A gap by homotopy, when a simple bound is too crude: 7 electrons in 6 orbitals of CCl at 1.40 Å

CCl, with its nuclei 1.40 Å apart along z. We keep 7 electrons in 6 localized ROHF/cc-pVDZ orbitals of the quartet, and freeze the other 16. Filled in the mean field: 1 = sp(Cl), 2 = σ(C–Cl). Half filled: 3 = sp(C), 4 = πx*(C–Cl), 5 = πy*(C–Cl). Empty: 6 = σ*(C–Cl).
H = Σ h_pq E_pq + ½ Σ (pq|rs) (E_pq E_rs − δ_qr E_ps), where E_pq = a†_p↑ a_q↑ + a†_p↓ a_q↓. It is defined by these rounded integrals, in millihartree, with h_pq = h_qp and (pq|rs) = (qp|rs) = (rs|pq). Any others are small, and are set to zero.
h11 = −3191, h22 = −4086, h33 = −2924, h44 = −2795, h55 = −2795, h66 = −2588, h12 = −223, h13 = 72, h16 = 238, h23 = 83, h26 = −130, h36 = −70
(11|11) = 632, (11|22) = 409, (11|33) = 254, (11|44) = 316, (11|55) = 316, (11|66) = 424, (22|22) = 757, (22|33) = 448, (22|44) = 487, (22|55) = 487, (22|66) = 613, (33|33) = 645, (33|44) = 507, (33|55) = 507, (33|66) = 449, (44|44) = 508, (44|55) = 462, (44|66) = 463, (55|55) = 508, (55|66) = 463, (66|66) = 560
(12|12) = 11, (13|13) = 9, (14|14) = 26, (15|15) = 26, (16|16) = 44, (23|23) = 30, (24|24) = 37, (25|25) = 37, (26|26) = 111, (34|34) = 69, (35|35) = 69, (36|36) = 41, (45|45) = 23, (46|46) = 29, (56|56) = 29
(11|12) = 7, (11|13) = 36, (11|16) = 30, (11|23) = −47, (11|26) = −74, (11|36) = 58, (22|12) = 10, (22|13) = −18, (22|16) = −84, (22|23) = −66, (22|26) = 45, (22|36) = 32, (33|12) = −12, (33|13) = −36, (33|16) = −42, (33|23) = 39, (33|26) = 80, (33|36) = −75, (44|12) = −10, (44|13) = −22, (44|16) = −43, (44|23) = 17, (44|26) = 80, (44|36) = −16, (55|12) = −10, (55|13) = −22, (55|16) = −43, (55|23) = 17, (55|26) = 80, (55|36) = −16, (66|12) = 3, (66|13) = −10, (66|16) = −53, (66|23) = −37, (66|26) = 42, (66|36) = 13
(12|13) = −2, (12|16) = −13, (12|23) = −8, (12|26) = −24, (12|36) = 7, (13|16) = 15, (13|23) = −6, (13|26) = −11, (13|36) = 8, (14|24) = −11, (14|34) = −11, (14|46) = −8, (15|25) = −11, (15|35) = −11, (15|56) = −8, (16|23) = 6, (16|26) = −11, (16|36) = 1, (23|26) = 25, (23|36) = −18, (24|34) = 35, (24|46) = 28, (25|35) = 35, (25|56) = 28, (26|36) = −29, (34|46) = 18, (35|56) = 18

The aim is a proved window on the lowest quartet level of one symmetry, starting from an operator below H whose levels can be written down. The exact low levels and their states were computed first, by diagonalization. No proof relies on them, but they were used to pose the problem, and help to choose the symmetry, where to start, which bounds to try or keep and when to stop. A ket such as |u2duuu⟩ is the normalized, spin-adapted configuration with those occupations n1, n2, …, where u and d are single electrons that raise and lower the running spin by ½ (Condon–Shortley phases, creators in orbital order). Numbers are shown rounded, so 0.00 need not be exactly zero, and bounds are rounded outwards. Any number whose inputs aren't all shown comes from unrounded values, and a list of the lowest or largest may stop within a tie.

Setting up
Every term of H conserves the parity of n4 and of n5. E₁ ≤ E₂ ≤ … are the levels of H on the 28 quartet configurations of 7 electrons with n4 odd and n5 odd.
Measure energies from ⟨22uuu0|H|22uuu0⟩ = −14299. The mean field of |22uuu0⟩, F_pq = h_pq + Σ_r n_r [(pq|rr) − ½(pr|rq)], has F11 = −896.5, F22 = −1152, F33 = −291.5, F44 = −75, F55 = −75, F66 = 656.5, F12 = −224, F13 = 29, F23 = −56.5 and F36 = −17.5, with the rest at most 1 in size.
The lowest diagonal energies:
  |22uuu0⟩ at 0
  ⟨u22uu0|H|u22uu0⟩ = F33 − F11 + ½(33|33) − (11|33) + ½(13|13) − ½(14|14) − ½(15|15) + ½(34|34) + ½(35|35) = −291.5 + 896.5 + ½·645 − 254 + ½·9 − ½·26 − ½·26 + ½·69 + ½·69 = 721 (sp(Cl) → sp(C))
  ⟨2u2uu0|H|2u2uu0⟩ = F33 − F22 + ½(33|33) − (22|33) + ½(23|23) − ½(24|24) − ½(25|25) + ½(34|34) + ½(35|35) = −291.5 + 1152 + ½·645 − 448 + ½·30 − ½·37 − ½·37 + ½·69 + ½·69 = 782 (σ → sp(C))
  ⟨220uuu|H|220uuu⟩ = F66 − F33 + ½(33|33) − (33|66) + ½(34|34) + ½(35|35) + ½(36|36) − ½(46|46) − ½(56|56) = 656.5 + 291.5 + ½·645 − 449 + ½·69 + ½·69 + ½·41 − ½·29 − ½·29 = 882 (sp(C) → σ*)

A trial state for E₁
Let ψ be the normalized lowest state in a trial space of selected configurations, with the mean μ (an upper bound), the residual r = (H − μ)ψ and the variance σ² = |r|². Select |22uuu0⟩. Then μ = 0.0 and σ² = 19500. Adding a configuration f, with residual r and Δ = H_ff − μ, should lower μ by the second-order gain √(Δ²/4 + r²) − Δ/2 ≈ r²/Δ. Each addition cancels its share of σ², but brings new residuals.
Candidates to add:
  |2uuuud⟩: r = −22.4, Δ = 1356.5, gain 0.37, share 3%
  |2uuudu⟩: r = 26.6, Δ = 1303, gain 0.54, share 4%
  |2uuduu⟩: r = 38, Δ = 1331, gain 1.1, share 7%
  |2u0uu2⟩: r = 29, Δ = 2132, gain 0.39, share 4%
  |20uuu2⟩ (σ² → σ*²): r = 111, Δ = 2704, gain 4.5, share 63%
  |02uuu2⟩ (sp(Cl)² → σ*²): r = 44, Δ = 2690, gain 0.72, share 10%
Add all but |2uuuud⟩ and |2u0uu2⟩, the best four of these for μ. Then μ = −6.9 and σ² = 4810. Choosing by share gives μ = −6.9, σ² = 4400. If the first level is E and the second is at least β > μ, then ⟨(H − E)(H − β)⟩ ≥ 0 gives Temple's bound E ≥ μ − σ²/(β − μ), whose last term is the loss.

Dropping every square
For any occupations ν, put ρ_pp = n_p − ν_p and, for p < q, ρ_pq = E_pq + E_qp. With a and b running over these pairs, H = c + Σ u_a ρ_a + W, where W = ½ Σ (a|b) ρ_a ρ_b and u_pq = h_pq + Σ_r [ν_r (pq|rr) − ½(pr|rq)]. Any part of W with a positive definite matrix is a sum of squares and can be dropped, as in Onsager's argument.
Take ν from |22uuu0⟩, so that u_pq = F_pq + ½ Σ_r (ν_r − 1)(pr|rq):
  u11 = −896.5 + ½(632 + 11 − 44) = −597
  u22 = −1152 + ½(11 + 757 − 111) = −823.5
  u33 = −291.5 + ½(9 + 30 − 41) = −292.5
  u44 = −75 + ½(26 + 37 − 29) = −58
  u55 = −75 + ½(26 + 37 − 29) = −58
  u66 = 656.5 + ½(44 + 111 − 560) = 454
  u16 = 0 + ½(30 − 24 + 53) = 29.5
  u12 = −210, u13 = 42.5, u23 = −76, u26 = −4, u36 = −4
There W has the mean ½ Σ (pq|pq)⟨ρ_pq²⟩ = ½·9 + ½·26 + ½·26 + 44 + ½·30 + ½·37 + ½·37 + 111 + ½·41 + ½·29 + ½·29 = 287, so c = −287. The rounded matrix (a|b) is positive definite, by an exact check, once 0.5 is added to each (pq|pq) with p < q. As ρ_pq² ≤ 4, this shows that W ≥ −½·0.5·4·15 = −15. That leaves the one-electron operator 2947.5 + Σ u_pq E_pq. Rotating the orbitals within each symmetry to diagonalize u turns its diagonal into −499.5, −951.8, −262.6, −58.0, −58.0 and 454.9. The lowest fillings in this sector:
  221110, one quartet: 2947.5 − 2·499.5 − 2·951.85 − 262.6 − 58.0 − 58.0 = −333.8
  122110, one quartet: −333.76 + 499.5 − 262.56 = −96.8
  212110, one quartet: −333.8 + 951.85 − 262.56 = 355.5
  220111, one quartet: −333.8 + 262.6 + 454.9 = 383.7
  121111, four quartets: −333.76 + 499.5 + 454.91 = 620.65
  022111, one quartet: −333.76 + 2·499.5 − 262.56 + 454.9 = 857.6
So E₁ ≥ −334, E₂ ≥ −97, E₄ ≥ 383 and E₅ ≥ 620. With β = −97, which isn't above μ, there's no bound yet.

Putting the squares back gradually
Call that one-electron operator B. As V = H − B ≥ 0, every level of H(s) = B + sV rises with s. So start from a level of B that is high enough, and raise s, so that the level below rises towards it. A lower bound on that level there holds for all larger s, which leaves one level fewer to follow (Goerisch's and Plum's homotopy).
The eigenvalues θ₁ ≤ θ₂ ≤ … of H in a trial space of selected configurations (Ritz values) bound the levels from above. Their unit vectors φ_k, with the largest coefficient positive, have residuals r_k = (H − θ_k)φ_k outside that space. Lehmann's bound is Temple's for m states at once. If level m + 1 is at least β > θ_m, then levels 1 to m are at least the eigenvalues, in order, of the matrix L_kl = θ_k δ_kl − r_k·r_l/√((β − θ_k)(β − θ_l)). For every s, select the 26 configurations with at most two electrons moved from |22uuu0⟩. Each bound is L's top eigenvalue. At each stage, scan all the remaining s up to 1, in steps of 0.02, and take the one with the highest bound plus 15s, which favours long steps. The rows show that s, up to two others near it and the one nearest the estimate. The homotopy was run from each of B's levels 3 to 8. The run below was picked, among those of at most four stages that raise s at least twice, for a wide gap at a low cost.
At s = 0, θ₄ = 384 belongs to 0.88|220uuu⟩ − 0.34|u2duuu⟩ + …, in which ⟨V⟩ = 448. So it should reach β = 620 near s = 236/448 = 0.53. From the scan:
  s = 0.28: θ₄ = 527.4, L44 = 527.37 − 384/92.6 = 523.2, level 4 ≥ 523
  s = 0.34: θ₄ = 563.3, L44 = 563.3 − 542/56.7 = 553.7, the other entries lift the top eigenvalue to 554.1, level 4 ≥ 554
  s = 0.4: θ₄ = 598.9, L44 = 598.86 − 708/21.14 = 565.4, the other entries lift the top eigenvalue to 568.7, level 4 ≥ 568
  s = 0.52: θ₄ = 669.1, too far
Take s = 0.4, so E₄ ≥ 568.
At s = 0.4, θ₃ = 555 belongs to 0.89|220uuu⟩ + 0.31|2uduuu⟩ + …, in which ⟨V⟩ = 413. So it should reach β = 568 near s = 0.4 + 13/413 = 0.43. From the scan:
  s = 0.4: θ₃ = 555.2, L33 = 555.2 − 105/12.8 = 547.0, the other entries lift the top eigenvalue to 547.0, level 3 ≥ 547
  s = 0.42: θ₃ = 563.5, L33 = 563.485 − 110.4/4.515 = 539.0, level 3 ≥ 539
  s = 0.44: θ₃ = 571.7, too far
Take s = 0.4, so E₃ ≥ 547.
At s = 0.4, θ₂ = 130 belongs to 0.81|u22uu0⟩ − 0.55|2u2uu0⟩ + …, in which ⟨V⟩ = 559. So it should reach β = 547 near s = 0.4 + 417/559 = 1.15. From the scan:
  s = 0.92: θ₂ = 411.9, L22 = 411.93 − 2940/135 = 390.2, level 2 ≥ 390
  s = 1: θ₂ = 453.6, L22 = 453.6 − 3270/93.4 = 418.6, level 2 ≥ 418
Take s = 1, so E₂ ≥ 418.

Closing the window on E₁
With β = 418, E₁ ≥ −6.9 − 4810/425 = −18.3. From here, aim for a window of at most 2 on E₁.

Improving the trial state for E₁
The largest |r| are 33 on |uduuu2⟩, 32 on |2u0uu2⟩ and 30 on |202uuu⟩. Totals above each cut:
  above 30: two configurations, gain 0.91, share 43%
  above 20: four configurations, gain 1.8, share 74%
  above 10: eight configurations, gain 2.4, share 97%
  above 3: 14 configurations, gain 2.5, share 99.8%
This step's goal is to bring the window on E₁ below 1.8. Of the cuts on |r| that were tried (30, 20 and 10), take the highest that meets the goal. Add all above 10, and then any whose new residuals are above it, which takes the trial space from five to 14 configurations. Then μ = −9.56 and σ² = 246. So E₁ ≥ −9.559 − 246/428 = −10.14.

Result
So E₁ lies in [−10.14, −9.55], a window of 0.59. Diagonalization gives E₁ = −9.750 and E₂ = 453 (computed).

A second case: 7 electrons in 6 orbitals of CCl at 1.59 Å

CCl, with its nuclei 1.59 Å apart along z. We keep 7 electrons in 6 localized ROHF/cc-pVDZ orbitals of the quartet, and freeze the other 16. Filled in the mean field: 1 = s(Cl), 2 = σ(C–Cl). Half filled: 3 = sp(C), 4 = px(C), 5 = py(C). Empty: 6 = σ*(C–Cl).
Now H has these integrals:
h11 = −3143, h22 = −3760, h33 = −2901, h44 = −2790, h55 = −2790, h66 = −2676, h12 = −271, h13 = 103, h16 = 221, h23 = 34, h26 = −171, h36 = −62
(11|11) = 621, (11|22) = 399, (11|33) = 252, (11|44) = 281, (11|55) = 281, (11|66) = 408, (22|22) = 681, (22|33) = 429, (22|44) = 474, (22|55) = 474, (22|66) = 578, (33|33) = 619, (33|44) = 521, (33|55) = 521, (33|66) = 447, (44|44) = 547, (44|55) = 494, (44|66) = 464, (55|55) = 547, (55|66) = 464, (66|66) = 548
(12|12) = 18, (13|13) = 14, (14|14) = 15, (15|15) = 15, (16|16) = 44, (23|23) = 38, (24|24) = 43, (25|25) = 43, (26|26) = 117, (34|34) = 75, (35|35) = 75, (36|36) = 53, (45|45) = 27, (46|46) = 28, (56|56) = 28
(11|12) = −3, (11|13) = 40, (11|16) = 26, (11|23) = −60, (11|26) = −83, (11|36) = 71, (22|12) = 36, (22|13) = −27, (22|16) = −75, (22|23) = −54, (22|26) = 52, (22|36) = 35, (33|13) = −38, (33|16) = −34, (33|23) = 53, (33|26) = 76, (33|36) = −86, (44|13) = −31, (44|16) = −40, (44|23) = 38, (44|26) = 100, (44|36) = −32, (55|13) = −31, (55|16) = −40, (55|23) = 38, (55|26) = 100, (55|36) = −32, (66|12) = 17, (66|13) = −17, (66|16) = −49, (66|23) = −27, (66|26) = 54, (66|36) = 11
(12|13) = −10, (12|16) = −24, (12|23) = −12, (12|26) = −18, (12|36) = 7, (13|16) = 20, (13|23) = −7, (13|26) = −13, (13|36) = 11, (14|24) = −10, (14|34) = −10, (14|46) = −5, (15|25) = −10, (15|35) = −10, (15|56) = −5, (16|23) = 6, (16|26) = −8, (16|36) = −1, (23|26) = 34, (23|36) = −29, (24|34) = 41, (24|46) = 29, (25|35) = 41, (25|56) = 29, (26|36) = −33, (34|46) = 16, (35|56) = 16

The aim is a proved window on the lowest quartet level of one symmetry, starting from an operator below H whose levels can be written down. Again the exact levels and states were used to pose the problem, and help to choose the symmetry, where to start, which bounds to try or keep and when to stop.

Setting up
Every term of H conserves the parity of n4 and of n5. E₁ ≤ E₂ ≤ … are the levels of H on the 28 quartet configurations of 7 electrons with n4 odd and n5 odd.
Measure energies from ⟨22uuu0|H|22uuu0⟩ = −13852. The mean field of |22uuu0⟩ has F11 = −950, F22 = −984, F33 = −314.5, F44 = −100.5, F55 = −100.5, F66 = 455.5, F12 = −224.5, F13 = 30, F23 = −68.5 and F36 = −27, with the rest at most 0.5 in size.
The lowest diagonal energies:
  |22uuu0⟩ at 0
  ⟨2u2uu0|H|2u2uu0⟩ = F33 − F22 + ½(33|33) − (22|33) + ½(23|23) − ½(24|24) − ½(25|25) + ½(34|34) + ½(35|35) = −314.5 + 984 + ½·619 − 429 + ½·38 − ½·43 − ½·43 + ½·75 + ½·75 = 601 (σ → sp(C))
  ⟨220uuu|H|220uuu⟩ = F66 − F33 + ½(33|33) − (33|66) + ½(34|34) + ½(35|35) + ½(36|36) − ½(46|46) − ½(56|56) = 455.5 + 314.5 + ½·619 − 447 + ½·75 + ½·75 + ½·53 − ½·28 − ½·28 = 706 (sp(C) → σ*)
  |u22uu0⟩ at 760, |2uuudu⟩ at 976

A trial state for E₁
Select |22uuu0⟩. Then μ = 0.0 and σ² = 22100.
Candidates to add:
  |2uuudu⟩: r = 29.2, Δ = 976, gain 0.87, share 4%
  |2uuduu⟩: r = 41, Δ = 1007, gain 1.7, share 8%
  |2u0uu2⟩: r = 33, Δ = 1629, gain 0.67, share 5%
  |202uuu⟩: r = −34, Δ = 1708, gain 0.68, share 5%
  |20uuu2⟩ (σ² → σ*²): r = 117, Δ = 2030, gain 6.7, share 62%
  |02uuu2⟩ (s(Cl)² → σ*²): r = 44, Δ = 2436, gain 0.79, share 9%
Add all but |2uuudu⟩ and |02uuu2⟩, the best four of these for μ. Then μ = −10.496 and σ² = 5600. Choosing by gain gives μ = −10.2, σ² = 6360. Choosing by share gives μ = −10.3, σ² = 5640.

Dropping every square
Take ν from |22uuu0⟩, so that u_pq = F_pq + ½ Σ_r (ν_r − 1)(pr|rq):
  u11 = −950 + ½(621 + 18 − 44) = −652.5
  u22 = −984 + ½(18 + 681 − 117) = −693
  u33 = −314.5 + ½(14 + 38 − 53) = −315
  u44 = −100.5 + ½(15 + 43 − 28) = −85.5
  u55 = −100.5 + ½(15 + 43 − 28) = −85.5
  u66 = 455.5 + ½(44 + 117 − 548) = 262
  u12 = −224.5 + ½(−3 + 36 + 8) = −204
  u16 = 0.5 + ½(26 − 18 + 49) = 29
  u36 = −27 + ½(20 + 34 − 11) = −5.5
  u13 = 44.5, u23 = −84, u26 = −12.5
There W has the mean ½ Σ (pq|pq)⟨ρ_pq²⟩ = ½·14 + ½·15 + ½·15 + 44 + ½·38 + ½·43 + ½·43 + 117 + ½·53 + ½·28 + ½·28 = 299.5, so c = −299.5. The rounded matrix (a|b) is positive definite, by an exact check, once 1 is added to each (pq|pq) with p < q. As ρ_pq² ≤ 4, this shows that W ≥ −½·1·4·15 = −30. That leaves the one-electron operator 2847.5 + Σ u_pq E_pq. Rotating the orbitals within each symmetry to diagonalize u turns its diagonal into −509.6, −879.8, −272.5, −85.5, −85.5 and 263.3. The lowest fillings in this sector:
  221110, one quartet: 2847.5 − 2·509.6 − 2·879.76 − 272.5 − 85.5 − 85.5 = −374.7
  122110, one quartet: −374.67 + 509.59 − 272.47 = −137.55
  220111, one quartet: −374.7 + 272.5 + 263.3 = 161.1
  212110, one quartet: −374.7 + 879.8 − 272.5 = 232.6
  121111, four quartets: −374.7 + 509.6 + 263.3 = 398.2
  022111, one quartet: −374.67 + 2·509.6 − 272.47 + 263.3 = 635.4
So E₁ ≥ −375, E₂ ≥ −138, E₄ ≥ 232 and E₅ ≥ 398. With β = −138, which isn't above μ, there's no bound yet.

Putting the squares back gradually
For every s, select the 26 configurations with at most two electrons moved from |22uuu0⟩. The homotopy was run from each of B's levels 3 to 8. The run below was picked, among those of at most four stages that raise s at least twice, for a wide gap at a low cost.
At s = 0, θ₄ = 233 belongs to 0.75|2u2uu0⟩ + 0.66|u22uu0⟩ + …, in which ⟨V⟩ = 677. So it should reach β = 398 near s = 165/677 = 0.24. From the scan:
  s = 0.18: θ₄ = 350.8, L44 = 350.83 − 229/47.2 = 345.98, level 4 ≥ 345
  s = 0.22: θ₄ = 376.2, L44 = 376.2 − 321/21.8 = 361.5, level 4 ≥ 361
  s = 0.24: θ₄ = 388.7, L44 = 388.72 − 367.6/9.28 = 349.1, level 4 ≥ 349
  s = 0.26: θ₄ = 401.2, too far
Take s = 0.22, so E₄ ≥ 361.
At s = 0.22, θ₃ = 267 belongs to 0.85|220uuu⟩ + 0.40|2uduuu⟩ + …, in which ⟨V⟩ = 465. So it should reach β = 361 near s = 0.22 + 94/465 = 0.42. From the scan:
  s = 0.38: θ₃ = 339.5, L33 = 339.5 − 124/21.5 = 333.7, level 3 ≥ 333
  s = 0.4: θ₃ = 348.4, L33 = 348.4 − 132/12.6 = 337.9, level 3 ≥ 337
  s = 0.42: θ₃ = 357.2, L33 = 357.236 − 140.72/3.764 = 319.85, the other entries lift the top eigenvalue to 320.2, level 3 ≥ 320
Take s = 0.4, so E₃ ≥ 337.
At s = 0.4, θ₂ = 71 belongs to 0.70|2u2uu0⟩ − 0.66|u22uu0⟩ + …, in which ⟨V⟩ = 509. So it should reach β = 337 near s = 0.4 + 266/509 = 0.92. From the scan:
  s = 0.74: θ₂ = 239.6, L22 = 239.6 − 1410/97.4 = 225.1, level 2 ≥ 225
  s = 0.82: θ₂ = 277.9, L22 = 277.85 − 1589.6/59.15 = 250.98, level 2 ≥ 250
  s = 0.86: θ₂ = 296.8, L22 = 296.76 − 1674.5/40.24 = 255.15, level 2 ≥ 255
  s = 0.92: θ₂ = 324.8, L22 = 324.815 − 1795/12.185 = 177.5, level 2 ≥ 177
Take s = 0.86, so E₂ ≥ 255.

Closing the window on E₁
With β = 255, E₁ ≥ −10.496 − 5600/265.5 = −31.6. From here, aim for a window of at most 2 on E₁.

Improving the trial state for E₁
The largest |r| are 43 on |02uuu2⟩, 31 on |uduuu2⟩ and 30 on |2uuudu⟩. Totals above each cut:
  above 20: five configurations, gain 2.7, share 80%
  above 10: eight configurations, gain 3.2, share 94%
  above 5: 14 configurations, gain 3.5, share 99.7%
  above 0.2: 19 configurations, gain 3.5, share 99.9994%
This step's goal is to bring the window on E₁ below 1.8. Of the cuts on |r| that were tried (30, 20, 10 and 5), take the highest that meets the goal. Add all above 10, and then any whose new residuals are above it, which takes the trial space from five to 14 configurations. Then μ = −14.36 and σ² = 340. So E₁ ≥ −14.36 − 340/269 = −15.63.

Result
So E₁ lies in [−15.63, −14.36], a window of 1.27. Diagonalization gives E₁ = −14.678 and E₂ = 361 (computed).